Glauber dynamics of the Ising model with mixed couplings in a field on the Shastry–Sutherland lattice

Every site of the Shastry–Sutherland lattice (each site has 4 axial bonds and 1 diagonal bond) has a spin + or −. A configuration's weight has a factor 4/5 per axial bond with equal spins, 6 per diagonal bond with equal spins and 2 per +. At rate 1 each site is redrawn given the rest. Bound the generator's least nonzero decay rate Δ, for all large periodic systems whose sides are multiples of 6 cells.

All bounds and ranges are rounded outwards (lower limits down, upper ones up). The percentage width comes from the printed bounds.

Dobrushin's bound. A one-site difference between two coupled copies heals at rate 1. It spreads to a neighbour no faster than its influence, the total variation by which it changes that neighbour's law. So Δ ≥ 1 − Σ influence. Throughout, outside neighbours are treated as independent, even if shared or adjacent, which only adds cases. A site's law, as one neighbour (the partner) changes, with one row for each value of its odds:
other neighbours | odds +:− without the partner | P(+) if the partner is +, − | influence (decimals rounded up)
axial bond:
axial +++, diagonal + | 768:125 | 3072/3697, 192/217 | 0.0539
axial +++, diagonal − | 64:375 | 256/2131, 16/91 | 0.0557
axial ++−, diagonal + | 48:5 | 192/217, 12/13 | 108/2821
axial ++−, diagonal − | 4:15 | 16/91, 1/4 | 27/364
axial +−−, diagonal + | 15:1 | 12/13, 75/79 | 27/1027
axial +−−, diagonal − | 5:12 | 1/4, 25/73 | 27/292
axial −−−, diagonal + | 375:16 | 75/79, 1875/1939 | 0.0177
axial −−−, diagonal − | 125:192 | 25/73, 625/1393 | 0.1063
diagonal bond:
axial ++++ | 512:625 | 3072/3697, 256/2131 | 0.7109
axial +++− | 32:25 | 192/217, 16/91 | 2000/2821
axial ++−− | 2:1 | 12/13, 1/4 | 35/52
axial +−−− | 25:8 | 75/79, 25/73 | 3500/5767
axial −−−− | 625:128 | 1875/1939, 625/1393 | 0.5184
With the largest influences rounded up, 1 − (4·0.1063 + 1·0.7109) is about −0.14, so it fails.

Pairs. Minus the generator is a sum H of projectors hₓ = 1 − (conditional average over site x), which commute unless adjacent, so H² ≥ H + Σ{h,h′} over bonds. Also {h,h′} ≥ −c(h + h′), with c the two sites' maximal correlation given the rest. The largest distinct values:
bond | their odds without each other | joint weights | c²
axial | 125:192, 125:192 | [[15625,30000], [30000,36864]] | 0.01128
diagonal | 512:625, 512:625 | [[786432,160000], [160000,1171875]] | 0.5053
So the largest c on each bond equals the largest influence, and this gains nothing on Dobrushin.

The coefficient of h may depend on the other sites, which h leaves alone. An exact check shows {h,h′} + ah + a′h′ ≥ 0 with these a, listed by the site's odds without its partner, for partner +, −:
axial bond: 768:125 → 0.05, 0.085; 64:375 → 0.039, 0.059; 375:16 → 0.018, 0.027; 125:192 → 0.083, 0.121; 48:5 → 0.037, 0.057; 4:15 → 0.053, 0.08; 15:1 → 0.026, 0.04; 5:12 → 0.071, 0.101
diagonal bond: 512:625 → 0.716, 0.762; 625:128 → 0.807, 0.431; 32:25 → 0.719, 0.699; 2:1 → 0.75, 0.613; 25:8 → 0.779, 0.53
Over its bonds, a site's a add up, for example, to 4·0.05 + 0.716 = 0.916 amid axial ++++, diagonal +; 0.085 + 3·0.037 + 0.719 = 0.915 amid axial +++−, diagonal +; 2·0.057 + 2·0.026 + 0.75 = 0.916 amid axial ++−−, diagonal +; 4·0.039 + 0.762 = 0.918 amid axial ++++, diagonal −; 0.059 + 3·0.053 + 0.699 = 0.917 amid axial +++−, diagonal −; 2·0.08 + 2·0.071 + 0.613 = 0.915 amid axial ++−−, diagonal −; 0.083 + 3·0.101 + 0.53 = 0.916 amid axial +−−−, diagonal −; 4·0.121 + 0.431 = 0.915 amid axial −−−−, diagonal −. The largest possible sum is 0.918, so Δ ≥ 0.082.

Clusters. A semidefinite program shares the products in H² among the bonds and the connected sets of k sites, so that each set's Σb{h,h′} + Σah is ≥ 0 for every boundary. Then Δ ≥ 1 − Σa, summed over the sets that contain a site.
k | shapes | boundary cases | Δ ≥ (each a constant) | Δ ≥ (each a depends on the neighbours) | unknowns in the latter | seconds
2 | 2 | 51 | fails (≈ −0.14) | 0.0862 | 26 | 0.03
3 | 3 | 487 | fails (≈ −0.0047) | 0.110 | 143 | 0.9
Without the positive products of non-neighbours, k = 3 gives 0.109.

Upper bound. Δ ≤ ⟨H²⟩/⟨H⟩ for any test function. Take Σεₓuₓ, with u = 1, −1 on +, − and ε changing sign across axial bonds only. With dₓ = hₓuₓ, the ratio is 1 + 2Σ_bonds Re(ε*ε′)⟨dd′⟩/Σ_sites |ε|²⟨d²⟩. Each average lies between its extremes over all boundary conditions of a surrounding patch:
patch | ⟨d²⟩ | ⟨dd′⟩ axial | ⟨dd′⟩ diagonal | Δ ≤
9 sites (0.02 s) | 0.282 to 0.487 | 0.012 to 0.0256 | −0.341 to −0.191 | 0.510
14 sites (0.03 s) | 0.355 to 0.476 | 0.015 to 0.0248 | −0.34 to −0.195 | 0.465
20 sites (0.7 s) | 0.391 to 0.469 | 0.0174 to 0.0236 | −0.322 to −0.264 | 0.289
Per cell, the last is 1 + (−16·0.0174 − 4·0.264)/(4·0.469). So 0.110 ≤ Δ ≤ 0.289, a width of 62% of the upper bound.